A sum of squares for the Ising model in a tilted field on a trigonal bipyramid

Each site has a spin ½ with Pauli matrices X, Y, Z, and a string is a product of these. Enclose the lowest eigenvalue E₀ of
  (a) H = 4Z₁Z₂ + 4Z₁Z₃ + 4Z₁Z₄ + 4Z₁Z₅ + 4Z₂Z₃ + 4Z₂Z₄ + 4Z₂Z₅ + 4Z₃Z₄ + 4Z₃Z₅ − 5X₁ − 5X₂ − 5X₃ − 5X₄ − 5X₅ − 2Z₁ − 2Z₂ − 2Z₃ − 2Z₄ − 2Z₅
  (b) H = −2Z₁Z₂ − 2Z₁Z₃ − Z₁Z₄ − Z₁Z₅ − 2Z₂Z₃ − Z₂Z₄ − Z₂Z₅ − Z₃Z₄ − Z₃Z₅ − X₁ − X₂ − X₃ − X₄ − X₅ − 2Z₁ − 2Z₂ − 2Z₃ − Z₄ − Z₅

Bounds are rounded outwards (lower ones down, upper ones up). Unless stated otherwise, percentages come from the rounded numbers as printed.

(a) Giving each term its own lowest eigenvalue, E₀ ≥ −71. The aim is to write the energy as a constant plus squares A†A, whose means cannot be negative. H is unchanged by the site permutations (1 2 3), (1 2) and (4 5). Average the ground state over the group that these generate, and write ≃ between operators that then have equal means. Then H ≃ 12Z₁Z₂ + 24Z₁Z₄ − 15X₁ − 10X₄ − 6Z₁ − 4Z₄. In A†A, two strings with real coefficients leave a cross term only if they commute, and a relative factor i reverses that. Take
  A₁ = 10 + 2Z₁Z₅ + 3Z₂Z₅ + 3Z₃Z₅ − 8X₅ − 2Z₅ − Z₄Z₅
    A₁² = 191 + 40Z₁Z₅ + 60Z₂Z₅ + 60Z₃Z₅ − 160X₅ − 40Z₅ − 20Z₄Z₅ + 12Z₁Z₂ + 12Z₁Z₃ − 8Z₁ − 4Z₁Z₄ + 18Z₂Z₃ − 12Z₂ − 6Z₂Z₄ − 12Z₃ − 6Z₃Z₄ + 4Z₄ ≃ 191 + 144Z₁Z₄ − 160X₄ − 36Z₄ − 20Z₄Z₅ + 42Z₁Z₂ − 32Z₁
  A₂ = 11 + 3Z₁Z₂ + 3Z₁Z₃ + 5Z₁Z₄ + 2Z₁Z₅ − 10X₁ − 2Z₁
    A₂² = 272 + 66Z₁Z₂ + 66Z₁Z₃ + 110Z₁Z₄ + 44Z₁Z₅ − 220X₁ − 44Z₁ + 18Z₂Z₃ + 30Z₂Z₄ + 12Z₂Z₅ − 12Z₂ + 30Z₃Z₄ + 12Z₃Z₅ − 12Z₃ + 20Z₄Z₅ − 20Z₄ − 8Z₅ ≃ 272 + 150Z₁Z₂ + 238Z₁Z₄ − 220X₁ − 68Z₁ + 20Z₄Z₅ − 28Z₄
Let W = A₁² + A₂², and compare it with the energy term by term:
operator | coefficient in W | in 16H
Z₁Z₂ | 42 + 150 = 192 | 192
Z₁Z₄ | 144 + 238 = 382 | 384
X₁ | −220 | −240
X₄ | −160 | −160
Z₁ | −32 − 68 = −100 | −96
Z₄ | −36 − 28 = −64 | −64
Z₄Z₅ | −20 + 20 = 0 | 0
1 | 191 + 272 = 463 | 0
So 16H ≃ W − 463 + 2Z₁Z₄ − 20X₁ + 4Z₁. As ⟨W⟩ ≥ 0 and no string's mean exceeds 1 in size, E₀ ≥ (−463 − 2 − 20 − 4)/16 = −489/16 = −30.5625.

For an upper bound, take these blocks side by side (unnormalized, with Z = 1 on ↑):
  3|↑↑⟩ + 3|↑↓⟩ + 5|↓↑⟩ + 2|↓↓⟩ on sites 1 and 5, with ⟨X₁⟩ = 42/47, ⟨Z₁⟩ = −11/47, ⟨X₅⟩ = 38/47, ⟨Z₅⟩ = 21/47, ⟨Z₁Z₅⟩ = −21/47
  2|↑↑↑⟩ + 2|↑↑↓⟩ + 3|↑↓↑⟩ + 2|↑↓↓⟩ + 3|↓↑↑⟩ + 2|↓↑↓⟩ + 3|↓↓↑⟩ + |↓↓↓⟩ on sites 2, 3 and 4, with ⟨X₂⟩ = ⟨X₃⟩ = 21/22, ⟨Z₂⟩ = ⟨Z₃⟩ = −1/22, ⟨X₄⟩ = 19/22, ⟨Z₄⟩ = 9/22, ⟨Z₂Z₃⟩ = ⟨Z₂Z₄⟩ = ⟨Z₃Z₄⟩ = −2/11
A term's mean is the product of its parts' means in the blocks. This gives ⟨H⟩ = 4·(−11/47)·(−1/22) + 4·(−11/47)·(−1/22) + 4·(−11/47)·(9/22) + 4·(−21/47) + 4·(−2/11) + 4·(−2/11) + 4·(−1/22)·(21/47) + 4·(−2/11) + 4·(−1/22)·(21/47) − 5·(42/47) − 5·(21/22) − 5·(21/22) − 5·(19/22) − 5·(38/47) − 2·(−11/47) − 2·(−1/22) − 2·(−1/22) − 2·(9/22) − 2·(21/47) ≤ −27.8655.

Hence −30.5625 ≤ E₀ ≤ −27.8655, a gap of 9.7% of the trial energy's depth below the spectrum's mean (at 0). Numerically (uncertified) E₀ ≈ −29.5514, so the upper bound has 63% of the slack. Of the unrounded lower bound's slack in the ground state, in shares rounded to add up, the squares in turn hold 21%, 33%, and the leftover terms 46%.

(b) Term by term, E₀ ≥ −25. Average as before. Then H ≃ −6Z₁Z₂ − 6Z₁Z₄ − 3X₁ − 2X₄ − 6Z₁ − 2Z₄. Take
  A₁ = 3 + 2Z₁ − 5Z₃ + iY₃
    A₁†A₁ = 39 + 12Z₁ − 30Z₃ − 20Z₁Z₃ − 10X₃ ≃ 39 − 18Z₁ − 20Z₁Z₂ − 10X₁
  A₂ = 4 − 3Z₁Z₄ − X₄ − Z₄
    A₂² = 27 − 24Z₁Z₄ − 8X₄ − 8Z₄ + 6Z₁
Let W = 6A₁†A₁ + 5A₂²:
operator | in W | in 20H
Z₁Z₂ | 6·(−20) = −120 | −120
Z₁Z₄ | 5·(−24) = −120 | −120
X₁ | 6·(−10) = −60 | −60
X₄ | 5·(−8) = −40 | −40
Z₁ | 6·(−18) + 5·6 = −78 | −120
Z₄ | 5·(−8) = −40 | −40
1 | 6·39 + 5·27 = 369 | 0
So 20H ≃ W − 369 − 42Z₁. Thus E₀ ≥ (−369 − 42)/20 = −20.55.

For an upper bound, take these blocks side by side:
  |↑↑⟩ on sites 1 and 3, with ⟨X₁⟩ = ⟨X₃⟩ = 0, ⟨Z₁⟩ = ⟨Z₃⟩ = ⟨Z₁Z₃⟩ = 1
  7|↑↑⟩ + |↑↓⟩ on sites 2 and 5, with ⟨X₂⟩ = 0, ⟨Z₂⟩ = 1, ⟨X₅⟩ = 7/25, ⟨Z₅⟩ = ⟨Z₂Z₅⟩ = 24/25
  7|↑⟩ + |↓⟩ on site 4, with ⟨X₄⟩ = 7/25, ⟨Z₄⟩ = 24/25
This gives ⟨H⟩ = −2 − 2 − 24/25 − 24/25 − 2 − 24/25 − 24/25 − 24/25 − 24/25 − 7/25 − 7/25 − 2 − 2 − 2 − 24/25 − 24/25 = −20.24.

Hence −20.55 ≤ E₀ ≤ −20.24, a gap of 1.5% of the trial energy's depth below the spectrum's mean (at 0). Numerically E₀ ≈ −20.4352, so the upper bound has 63% of the slack. The squares hold 53%, 33%, and the leftover terms 14%.